Stacking of close-packed layers, with V₂, V₃, V₄, V₅ and V₆

An infinite stack of close-packed layers has each layer in position A, B or C, unlike the one below. Let δₖ be 1 if layers i − k and i have the same position, and 0 otherwise. The energy is the sum over i of w = V₂δ₂ + V₃δ₃ + V₄δ₄ + V₅δ₅ + V₆δ₆. Bound the least energy per layer, E₀, over all sequences, for (V₂, V₃, V₄, V₅, V₆) = (−2, −1, 1, 1, 1), (−1, −1, 1, −1, 1) and (−2, −1, 1, 1, 2).

Call a layer h if its two neighbours have the same position, and c otherwise. Then δ₂ = 1 after h, δ₃ = 1 after cc, δ₄ = 1 after chc, hch or hhh, δ₅ = 1 after ccch, cchh, chhc, hccc or hhcc and δ₆ = 1 after ccccc, cchcc, chcch, chchh, chhhc, hcchc, hchch, hchhh, hhchc, hhhch or hhhhh. A sequence is a walk v → v′ on 16 states, the last four symbols, and w(x) is the cost of appending x. For any function u, u(v′) − u(v) telescopes, so E₀ ≥ min [w + u(v′) − u(v)] over all steps. Any cycle's mean cost is an upper bound, and the best u reaches the minimum mean cycle.

For (−2, −1, 1, 1, 1), no step is cheaper than appending h to hhcc, so E₀ ≥ −2.

v | w(c) | w(h)
cccc | 0 | −1
ccch | 1 | −1
cchc | 0 | −1
cchh | 1 | −1
chcc | 0 | −1
chch | 1 | −1
chhc | 0 | −1
chhh | 1 | −1
hccc | −1 | −1
hcch | 2 | −1
hchc | −1 | 0
hchh | 1 | 0
hhcc | 0 | −2
hhch | 2 | −2
hhhc | 0 | 0
hhhh | 0 | 0

Write the state as abde, with c = +1 and h = −1. A linear program finds the best polynomial u of each degree.
Karp's algorithm finds the cycle (cchhhh) = 18R, which gives E₀ ≤ −5/6. Gaps are relative to the full range of the energy per layer, from the minimum to the maximum mean cycle, 4/3.
Degree 1, 4 coefficients: u = (a − 2d − 4e)/6 gives E₀ ≥ −4/3, a gap of 38%.
Degree 2, 10 coefficients: u = (10ad + ae + de − 6b − 13d − 33e − 7ab − 9be)/60 gives E₀ ≥ −13/15, a gap of 2.5%.
Degree 3, 14 coefficients: u = (6ab + 8bd + 5de + 6abe − 2a − 7d − 17e − 6be)/24 gives E₀ ≥ −5/6. Then no excess Δ = w + u(v′) − u(v) + 5/6 is negative:

v | u | Δ(c) | Δ(h)
cccc | −7/24 | 5/6 | 5/6
ccch | 17/24 | 1/3 | 1/6
cchc | −19/24 | 1/6 | 1/6
cchh | 25/24 | 1/6 | 0
chcc | −35/24 | 7/6 | 13/6
chch | −11/24 | 2/3 | 3/2
chhc | −5/8 | 7/6 | 1/6
chhh | 29/24 | 7/6 | 0
hccc | −9/8 | 2/3 | 5/3
hcch | 7/8 | 7/6 | 0
hchc | −13/8 | 0 | 2
hchh | 29/24 | 0 | 5/6
hhcc | −7/24 | 0 | 0
hhch | −7/24 | 3/2 | 1/3
hhhc | 13/24 | 0 | 0
hhhh | 11/8 | 0 | 5/6

Δ vanishes along hhhh → hhhc → hhcc → hcch → cchh → chhh → hhhh, which repeats (cchhhh), the polytype 18R with layers ABCACACABCBCBCABAB, so E₀ = (4V₂ + V₃ + 2V₄ + 2V₅)/6 = −5/6. No other cycle ties. A cheapest fault, …(cchhhh) h (cchhhh)…, pays 5/6 on hhhh → hhhh. Now vary V₅ alone. As E₀ is concave, certificates at the crossings and limits (not shown) prove the whole table.

a ground state | E₀ | range
(ccchh) = 5H | (5V₅ − 6)/5 | V₅ ≤ −1/5
(cchh) = 12R | (3V₅ − 5)/4 | −1/5 ≤ V₅ ≤ 1/5
(cchhhh) = 18R | (2V₅ − 7)/6 | 1/5 ≤ V₅ ≤ 17/10
(chhhh) = 15R | −3/5 | V₅ ≥ 17/10

For (−1, −1, 1, −1, 1), no step is cheaper than appending h to cccc, so E₀ ≥ −1 − 1 = −2.

v | w(c) | w(h)
cccc | 0 | −2
ccch | 1 | −2
cchc | 0 | 0
cchh | −1 | 0
chcc | −2 | 0
chch | 1 | 0
chhc | −2 | 0
chhh | 1 | 0
hccc | −1 | −2
hcch | 2 | −2
hchc | −1 | 1
hchh | −1 | 1
hhcc | −2 | −1
hhch | 2 | −1
hhhc | −2 | 1
hhhh | 0 | 1

Karp's algorithm finds the cycle (ccchh) = 5H, which gives E₀ ≤ −9/5. Gaps are relative to the full range, 14/5.
Degree 1, 4 coefficients: nothing is gained, and the gap stays at 7.1%.
Degree 2, 10 coefficients: u = (2b − e + ab − ad)/10 gives E₀ ≥ −9/5. Then no excess Δ = w + u(v′) − u(v) + 9/5 is negative:

v | u | Δ(c) | Δ(h)
cccc | 1/10 | 9/5 | 0
ccch | 3/10 | 14/5 | 0
cchc | 3/10 | 1 | 6/5
cchh | 1/2 | 0 | 6/5
chcc | −1/2 | 2/5 | 13/5
chch | −3/10 | 3 | 11/5
chhc | −3/10 | 0 | 11/5
chhh | −1/10 | 13/5 | 9/5
hccc | 1/10 | 4/5 | 0
hcch | 3/10 | 19/5 | 0
hchc | −1/10 | 2/5 | 13/5
hchh | 1/10 | 2/5 | 13/5
hhcc | −1/10 | 0 | 6/5
hhch | 1/10 | 18/5 | 4/5
hhhc | −3/10 | 0 | 16/5
hhhh | −1/10 | 8/5 | 14/5

Δ vanishes along cchh → chhc → hhcc → hccc → ccch → cchh, which repeats (ccchh), the polytype 5H with layers ABCAB, so E₀ = (2V₂ + 2V₃ + 5V₅)/5 = −9/5. No other cycle ties. A cheapest fault, …(ccchh) cccchh (ccchh)…, pays 4/5 on hccc → cccc. Now vary V₃ alone.

a ground state | E₀ | range
(c) = 3C | 1 + V₃ | V₃ ≤ −13/3
(cccchh) = 18R | (3V₃ − 7)/6 | −13/3 ≤ V₃ ≤ −7/3
(ccchh) = 5H | (2V₃ − 7)/5 | −7/3 ≤ V₃ ≤ 1
(cchh) = 12R | (V₃ − 5)/4 | 1 ≤ V₃ ≤ 7/3
(chh) = 9R | −2/3 | V₃ ≥ 7/3

For (−2, −1, 1, 1, 2), no step is cheaper than appending h to hhcc, so E₀ ≥ −2.

v | w(c) | w(h)
cccc | 1 | −1
ccch | 1 | −1
cchc | 1 | −1
cchh | 1 | −1
chcc | 0 | 0
chch | 1 | 0
chhc | 0 | −1
chhh | 2 | −1
hccc | −1 | −1
hcch | 3 | −1
hchc | −1 | 1
hchh | 1 | 1
hhcc | 0 | −2
hhch | 3 | −2
hhhc | 0 | 1
hhhh | 0 | 1

Karp's algorithm finds the cycle (cchhhh) = 18R, which gives E₀ ≤ −5/6. Gaps are relative to the full range, 13/6.
Degree 1, 4 coefficients: u = (a − 2d − 4e)/6 gives E₀ ≥ −4/3, a gap of 23%.
Degree 2, 10 coefficients: u = (10ad + ae + de − 6b − 13d − 33e − 7ab − 9be)/60 gives E₀ ≥ −13/15, a gap of 1.5%.
Degree 3, 14 coefficients: u = (10ab + 16bd + 11de + 11abe − 5a − 15d − 33e − 13be)/48 gives E₀ ≥ −5/6. Then no excess Δ = w + u(v′) − u(v) + 5/6 is negative:

v | u | Δ(c) | Δ(h)
cccc | −3/8 | 11/6 | 5/6
ccch | 5/8 | 1/3 | 1/4
cchc | −7/8 | 4/3 | 1/6
cchh | 25/24 | 1/4 | 0
chcc | −11/8 | 7/6 | 37/12
chch | −13/24 | 5/6 | 8/3
chhc | −13/24 | 13/12 | 0
chhh | 29/24 | 13/6 | 0
hccc | −25/24 | 1/2 | 3/2
hcch | 7/8 | 25/12 | 0
hchc | −37/24 | 0 | 17/6
hchh | 31/24 | 0 | 7/4
hhcc | −7/24 | 1/12 | 0
hhch | −3/8 | 8/3 | 1/2
hhhc | 13/24 | 0 | 11/12
hhhh | 11/8 | 0 | 11/6

Δ vanishes along hhhh → hhhc → hhcc → hcch → cchh → chhh → hhhh, which repeats (cchhhh), the polytype 18R with layers ABCACACABCBCBCABAB, so E₀ = (4V₂ + V₃ + 2V₄ + 2V₅)/6 = −5/6. No other cycle ties. A cheapest fault, …(cchhhh) cchhcchhhh (cchhhh)…, pays 1/4 on cchh → chhc and 13/12 on chhc → hhcc, or 4/3 in all. Now vary V₃ alone.

a ground state | E₀ | range
(c) = 3C | 2 + V₃ | V₃ ≤ −11/3
(cccchh) = 18R | (1 + 3V₃)/6 | −11/3 ≤ V₃ ≤ −10/3
(cccchhhh) = 24R | (3V₃ − 2)/8 | −10/3 ≤ V₃ ≤ −2
(cchhhh) = 18R | (V₃ − 4)/6 | −2 ≤ V₃ ≤ 0
(chh) = 9R | −2/3 | V₃ ≥ 0